Seven quantum particles joined as a network of 10 bonds: bounds from springs

Seven distinguishable particles of mass 1 move in the one-dimensional continuum at zero total momentum. They are bonded along 12, 13, 15, 16, 23, 26, 34, 36, 45, 47, and H = Σpᵢ²/2mᵢ + Σ_bonds v(r), with ħ = 1. Bound the ground-state energy E for v = ln r and v = r.

Bounds are rounded outwards (lower ones down, upper ones up), and the constants in their formulas in the safe direction; error margins can move even an exact value by one in its last digit. Percentages come from the printed numbers.

If the kinetic energy is at least Σap², with each p conjugate to its bond, then E is at least the sum of the lowest levels e(a) of ap² + v. The naive split divides each particle's 1/2m equally among its bonds. Any springs kr²/2 on the bonds give a split that wastes nothing: if their ground state has ⟨r²⟩ = (1/2)D on a bond, then a = kD²/2 and p = Σₗ⟨rₗ·r⟩pₗ/⟨r²⟩ (optimized Hall–Post). In the tables D, a and e are rounded down in turn, and sums count each bond of a row. For k = 1 the normal modes' z = ω² solve (z − 4)(z⁵ − 16z⁴ + 94z³ − 246z² + 274z − 98) = 0, and are 0.664, 1.66, 3.35, 4, 4.77, 5.55, so Σω = ΣD ≈ 10.5.
bonds | naive a | D | a
12, 16 | 1/8 + 1/6 = 7/24 | 0.96723 | 0.46776
13 | 1/8 + 1/8 = 1/4 | 0.91511 | 0.41871
15 | 1/8 + 1/4 = 3/8 | 1.12918 | 0.63752
23, 36 | 1/6 + 1/8 = 7/24 | 0.96603 | 0.46660
26 | 1/6 + 1/6 = 1/3 | 0.99999 | 0.49999
34 | 1/8 + 1/6 = 7/24 | 1.08828 | 0.59217
45 | 1/6 + 1/4 = 5/12 | 1.15216 | 0.66373
47 | 1/6 + 1/2 = 2/3 | 1.32413 | 0.87666

For v = ln r, scaling gives e(a) ≥ −0.529838 + (ln a)/2. The best springs obey k ∝ 1/D, solved by iteration (0.06 s) and rounded.
bond | naive e | e at k = 1 | tuned k | D | a | e
12 (×2) | −1.1460 | −0.9098 | 0.95 | 0.99882 | 0.47387 | −0.9033
13 | −1.2230 | −0.9652 | 1 | 0.94529 | 0.44678 | −0.9327
15 | −1.0203 | −0.7550 | 0.72 | 1.30813 | 0.61603 | −0.7721
23 (×2) | −1.1460 | −0.9110 | 0.95 | 0.99710 | 0.47224 | −0.9050
26 | −1.0792 | −0.8765 | 0.91 | 1.03695 | 0.48924 | −0.8873
34 | −1.1460 | −0.7919 | 0.76 | 1.24663 | 0.59055 | −0.7932
45 | −0.9676 | −0.7348 | 0.69 | 1.37261 | 0.65000 | −0.7453
47 | −0.7326 | −0.5957 | 0.52 | 1.81417 | 0.85571 | −0.6078
Summing over bonds gives E ≥ −10.7527 (naive), −8.3607 (k = 1) and −8.3550 (tuned k). Parabolas α + 4.47 kr²/2 that touch v lie above it, so envelope theory gives Σα + (1/2)Σω ≤ −11.5232 + 4.7305 × √4.47, and E ≤ −1.5217. A Gaussian with variances sD has ⟨H⟩ ≤ 1.1827/s + 5 ln s − 5.6651, so E ≤ −7.8732 at s = 0.237. Write it as exp(−ρ²/4s). Any function of this hyperradius ρ sees at most −0.78847∇² + 10 ln ρ − 13.744 in 6 dimensions, the operator that reproduces those terms, so E ≤ −8.0015.
Thus −8.3550 ≤ E ≤ −8.0015. Relative to ⟨T⟩ = 5, the three splits fall short by 55%, 7.2% and 7.1%, and the envelope misses by 130%. Tuning the springs closes 2% of the gap left at k = 1.

For v = r, scaling gives e(a) ≥ 1.01879 a^(1/3). The best springs obey k ∝ 1/√D, solved by iteration (0.06 s) and rounded.
bond | naive e | e at k = 1 | tuned k | D | a | e
12 (×2) | 0.6756 | 0.790846 | 0.97 | 0.98421 | 0.46980 | 0.791994
13 | 0.6417 | 0.762176 | 1 | 0.92926 | 0.43176 | 0.770014
15 | 0.7346 | 0.876831 | 0.88 | 1.19560 | 0.62896 | 0.872888
23 (×2) | 0.6756 | 0.790192 | 0.97 | 0.98274 | 0.46840 | 0.791207
26 | 0.7063 | 0.808608 | 0.95 | 1.02062 | 0.49479 | 0.805795
34 | 0.6756 | 0.855526 | 0.9 | 1.14640 | 0.59140 | 0.855155
45 | 0.7609 | 0.888686 | 0.87 | 1.23102 | 0.65920 | 0.886659
47 | 0.8899 | 0.975053 | 0.79 | 1.48379 | 0.86964 | 0.972443
Summing over bonds gives E ≥ 7.1114 (naive), 8.328956 (k = 1) and 8.329356 (tuned k). Parabolas α + 1.67 kr²/2 that touch v lie above it, so envelope theory gives Σα + (1/2)Σω ≤ 3.2453 + 5.0210 × √1.67, and E ≤ 9.7339. A Gaussian with variances sD has ⟨H⟩ ≤ 1.2553/s + 8.3242 √s, so E ≤ 8.3736 at s = 0.45. Functions of its hyperradius see at most −0.83687∇² + 3.5423 ρ in 6 dimensions, so E ≤ 8.3597.
Thus 8.329356 ≤ E ≤ 8.3597. Relative to the best upper bound, the three splits fall short by 15%, 0.37% and 0.36%, and the envelope misses by 16%. Tuning the springs closes 1% of the gap left at k = 1.